Onsager's bound for 85 ions in a round harmonic trap

85 classical point ions move in three dimensions: 40 of kind A (charge q = 1, stiffness s = 1), 30 of kind B (charge q = 1, stiffness s = 3) and 15 of kind C (charge q = 1, stiffness s = 6). A pair at distance r has the energy qq′/r, and the trap gives each particle qsρ²/2, where ρ is its distance from the centre. Enclose the lowest energy E₀.

Bounds are rounded outwards (lower ones down, upper ones up). Percentage gaps come from the printed bounds.

Onsager's idea is to smear each charge over a ball of radius a. By Newton's theorem that can only lower the repulsions, and it adds the self-energy 3q²/(5a). The result is a charged fluid, whose energy is convex in its density, so it can't lie below the fluid's equilibrium.

The fluid. A layer that encloses the charge y balances at ρ³ = y/s, and adds (3/2)(sy²)^(1/3) per unit charge, whose integral is 0.9(sy⁵)^(1/3). Stiffer kinds lie inside, with empty gaps between them.
kind | y | ρ | energy
C | 0 to 15 | 0 to 1.357 | 149.20
B | 15 to 45 | 1.71 to 2.466 | 620.56
A | 45 to 85 | 3.557 to 4.397 | 966.52
The total is 1736.28.

Smearing also raises a particle's trap energy by (3/10)qsa². The two costs are least at a³ = q/s, when the ball has the fluid's density, and then total 0.9q²/a. The table uses the unrounded a.
kind | a | cost each | cost in all
A | 1 | 0.9 | 36.00
B | 0.6934 | 1.29802 | 38.94
C | 0.5503 | 1.63541 | 24.53
Subtracting 99.47 gives E₀ ≥ 1636.81.

The best of 163 numerical descents gives 1636.81 ≤ E₀ ≤ 1644.17. Its particles lie at these ρ:
kind | fluid | crystal | 2a | median distance to the nearest particle of any kind
A | 3.56–4.40 | 40 at 3.94–3.95 | 2.00 | 2.07
B | 1.71–2.47 | 30 at 2.07–2.09 | 1.39 | 1.22
C | 0.00–1.36 | 1 at 0.001, 14 at 0.97–1.01 | 1.10 | 0.89

Overlapping balls account for 0.7% of the gap (uncertified, from unrounded values): 46 BB pairs within 1.39, the closest at 1.29 (under 0.1%); 17 BC pairs within 1.24, the closest at 1.11 (under 0.1%) and 50 CC pairs within 1.10, the closest at 0.89 (0.7%). The rest is the smeared crystal's energy above the fluid's. Relative to the correlation energy, 92.11, by which the crystal undercuts the 1736.28 of the fluid, the gap is 8.0%. Other shapes, each at its best size, do no better:
smearing | lower bound | gap
hollow spheres | 1631.8 | 13%
Gaussian clouds | 1633.4 | 12%
balls of one radius, 0.728 | 1631.2 | 14%

By the virial theorem the trap holds a third of E₀, so in any ground state its energy is between 545.60 and 548.06.